Classical Heisenberg spins on the square lattice, with J₁, J₂, J₃, J₄ and J₆

The infinite square lattice consists of the integer points (x, y), with metric R² = x² + y². Each site has a classical unit vector S in three dimensions, and H = Σ J Sᵢ·Sⱼ, counting each pair once, with couplings labelled by symmetry class.

class | R² | example | pairs per site
1 | 1 | (0,0) to (1,0) | 2
2 | 2 | (0,0) to (1,1) | 2
3 | 4 | (0,0) to (2,0) | 2
4 | 5 | (0,0) to (2,1) | 4
6 | 9 | (0,0) to (3,0) | 2

Bound the ground-state energy per site, E₀, for (J₁, J₂, J₃, J₄, J₆) = (4, 2, 1, −1, 1), (−5, 2, 1, 1, 1), (−10, −8, −3, 4, −10) and (−10, 2, 3, 2, −1).

Decimal bounds are rounded outwards (lower ones down, upper ones up). The field that saturates the spins is rounded up, and gaps come from the printed bounds.

The Luttinger–Tisza method relaxes |S| = 1 on every site to ⟨|S|²⟩ = 1 on average. The energy is then a quadratic form in Fourier modes, so E₀ ≥ min λ(k), where λ is Λ = ½ Σ J e^(ik·r), summed over the separations r. Here k·r = ux + vy.
Λ = J₁(cos u + cos v) + 2J₂ cos u cos v + J₃(cos 2u + cos 2v) + 2J₄(cos 2u cos v + cos u cos 2v) + J₆(cos 3u + cos 3v)

Symmetric points of the zone give:
k₁ = (0°, 0°): 2J₁ + 2J₂ + 2J₃ + 4J₄ + 2J₆
k₂ = (180°, 0°): 2J₃ − 2J₂
k₃ = (180°, 180°): 2J₂ + 2J₃ − 2J₁ − 4J₄ − 2J₆

For (4, 2, 1, −1, 1), in terms of each class's mean C = ⟨Sᵢ·Sⱼ⟩, the energy per site is E = 8C₁ + 4C₂ + 2C₃ − 4C₄ + 2C₆ ≥ −20. A squared sum of the spins a, b, c, … of a cluster is never negative, and averaging it over the cluster's symmetry images constrains these means. Brackets give the classes of its pairs. Elaborate squares can do better than simple ones, but are listed only where they match the best bound from λ.
On the square a (0,0), b (1,0), c (0,1), d (1,1) [ab, ac, bd, cd in class 1; ad, bc in 2], ⟨|a + b + c + d|²⟩ = 4 + 8C₁ + 4C₂, so L₁ = 1 + 2C₁ + C₂ ≥ 0.
On the rectangle a (0,0), b (2,0), c (0,1), d (2,1) [ac, bd in 1; ab, cd in 3; ad, bc in 4], ⟨|a − b + c − d|²⟩ = 4 + 4C₁ − 4C₃ − 4C₄, so L₂ = 1 + C₁ − C₃ − C₄ ≥ 0.
On the centred square a (0,−1), b (−1,0), c (0,0), d (1,0), e (0,1) [ac, bc, cd, ce in 1; ab, ad, be, de in 2; ae, bd in 3], L₃ = ⟨|a + b + c + d + e|²⟩ = 5 + 8C₁ + 8C₂ + 4C₃ ≥ 0.
On a (0,−1), b (−2,0), c (1,0), d (0,1) [ac, cd in 2; ad in 3; ab, bd in 4; bc in 6], L₄ = ⟨|2b + c − a − d|²⟩ = 7 − 4C₂ + 2C₃ − 8C₄ + 4C₆ ≥ 0. So E + 81/10 = (8/5)L₁ + (4/5)L₂ + (1/2)L₃ + (2/5)L₄ + (2/5)(1 + C₆) ≥ 0.
In floating point, λ = 12, −2, 0 at the symmetric points. A numerical search suggests the line k = (180°, q). Along it, with t = cos q, λ = 4t³ + 6t² − 5t − 7, which is least at t = 0.3165. The least found is −7.8546, at k = (180°, 71.5°). A grid of N steps along each reciprocal period misses at most B(2π/N)²/8, where B sums bounds on Λ's second derivatives in those phases. With B = 62, the grids N = 8, 64, 8192 (refined only where needed, in interval arithmetic) have the least λ = −7, −7.8480, −7.8546, and so prove E₀ ≥ −11.8, −7.923, −7.8547.
Coplanar spins at azimuth k·r on the site at r, with k = (180°, 71.5°), all at polar angle 90° (as whenever none is given), have C = (−0.34135, −0.31730, 0.10068, 0.55797, −0.91206) and E ≤ −7.8546. So −7.8547 ≤ E₀ ≤ −7.8546. Relative to the size of the upper bound, the gaps were 155% (bonds), 3.1% (squares) and 0.0013% (Luttinger–Tisza, all from the grid and rounding). The lower bound used only ⟨|S|²⟩ = 1, so it holds for every mode. The uniform mode has eigenvalue 12, so at magnetization M, E ≥ −7.8547 + 19.8547M², and a field h ≥ 39.71, which adds −hM, saturates the spins.

For (−5, 2, 1, 1, 1), E = −10C₁ + 4C₂ + 2C₃ + 4C₄ + 2C₆ ≥ −22.
On (0,0), (1,0), (2,0) [ab, bc in 1; ac in 3], L₅ = ⟨|a − b + c|²⟩ = 3 − 4C₁ + 2C₃ ≥ 0.
On a (0,−1), b (−2,0), c (0,0), d (1,0), e (0,1) [ac, cd, ce in 1; ad, de in 2; ae, bc in 3; ab, be in 4; bd in 6], L₆ = ⟨|a + b − c + d + e|²⟩ = 5 − 6C₁ + 4C₂ + 4C₄ + 2C₆ ≥ 0. So E + 8 = L₅ + L₆ ≥ 0.
Here λ = 2, −2, 10 at the symmetric points. A numerical search suggests the line k = (q, q). Along it, with t = cos q, λ = 16t³ + 8t² − 20t − 2, which is least at t = 1/2. The least found is −8, at k = (60°, 60°).
Coplanar spins with k = (60°, 60°) have C = (1/2, 1/4, −1/2, −1/4, −1) and E = −8. So E₀ = −8. The gaps were 175% (bonds) and 0 (squares).

For (−10, −8, −3, 4, −10), E = −20C₁ − 16C₂ − 6C₃ + 16C₄ − 20C₆ ≥ −78.
On (0,0), (3,0), (1,1) [ac in 2; bc in 4; ab in 6], ⟨|b + c − 2a|²⟩ = 6 − 4C₂ + 2C₄ − 4C₆, so L₇ = 3 − 2C₂ + C₄ − 2C₆ ≥ 0.
On (0,0), (1,0), (3,0) [ab in 1; bc in 3; ac in 6], ⟨|b + c − 2a|²⟩ = 6 − 4C₁ + 2C₃ − 4C₆, so L₈ = 3 − 2C₁ + C₃ − 2C₆ ≥ 0.
On the sites of L₂, ⟨|a − b − c + d|²⟩ = 4 − 4C₁ − 4C₃ + 4C₄, so L₉ = 1 − C₁ − C₃ + C₄ ≥ 0. So E + 46 = 8L₇ + 2L₈ + 8L₉ + 8(1 − C₁) ≥ 0.
Here λ = −46, 10, 2 at the symmetric points. The least found is −46, at k₁.
Collinear spins with k = (0°, 0°) have C = (1, 1, 1, 1, 1) and E = −46. So E₀ = −46. The gaps were 70% (bonds) and 0 (squares).

For (−10, 2, 3, 2, −1), E = −20C₁ + 4C₂ + 6C₃ + 8C₄ − 2C₆ ≥ −40.
On (0,0), (2,1), (1,2) [bc in 2; ab, ac in 4], L₁₀ = ⟨|a + b + c|²⟩ = 3 + 2C₂ + 4C₄ ≥ 0.
On the sites of L₃, ⟨|a + b − 2c + d + e|²⟩ = 8 − 16C₁ + 8C₂ + 4C₃, so L₁₁ = 2 − 4C₁ + 2C₂ + C₃ ≥ 0.
On the straight row a (−1,0), b (0,0), c (1,0), d (2,0) [ab, bc, cd in 1; ac, bd in 3; ad in 6], ⟨|a − b + c − d|²⟩ = 4 − 6C₁ + 4C₃ − 2C₆, so L₁₂ = 2 − 3C₁ + 2C₃ − C₆ ≥ 0.
On a (−1,−1), b (0,0), c (1,0), d (0,1) [bc, bd in 1; ab, cd in 2; ac, ad in 4], ⟨|a − b + c + d|²⟩ = 4 − 4C₁ + 4C₄, so L₁₃ = 1 − C₁ + C₄ ≥ 0.
On (0,0), (2,0), (1,2) [ab in 3; ac, bc in 4], L₁₄ = ⟨|a + b + c|²⟩ = 3 + 2C₃ + 4C₄ ≥ 0. So E + 153/10 = (1/5)L₁₀ + (9/5)L₁₁ + 2L₁₂ + (34/5)L₁₃ + (1/10)L₁₄ ≥ 0.
Here λ = −4, 2, 24 at the symmetric points. A numerical search suggests the line k = (q, 0). Along it, with t = cos q, λ = −4t³ + 14t² + t − 15, which is least at t = −0.0352. The least found is −15.0177, at k = (92°, 0°). With B = 110, the grids N = 8, 64, 8192 have the least λ = −15, −15, −15.01768, and so prove E₀ ≥ −23.5, −15.14, −15.0177.
Coplanar spins with k = (92°, 0°) have C = (0.48255, −0.03490, 0.00122, −0.51623, 0.55226) and E ≤ −15.0176. So −15.0177 ≤ E₀ ≤ −15.0176. The gaps were 166% (bonds), 1.9% (squares) and 0.00067% (Luttinger–Tisza, all from the grid and rounding).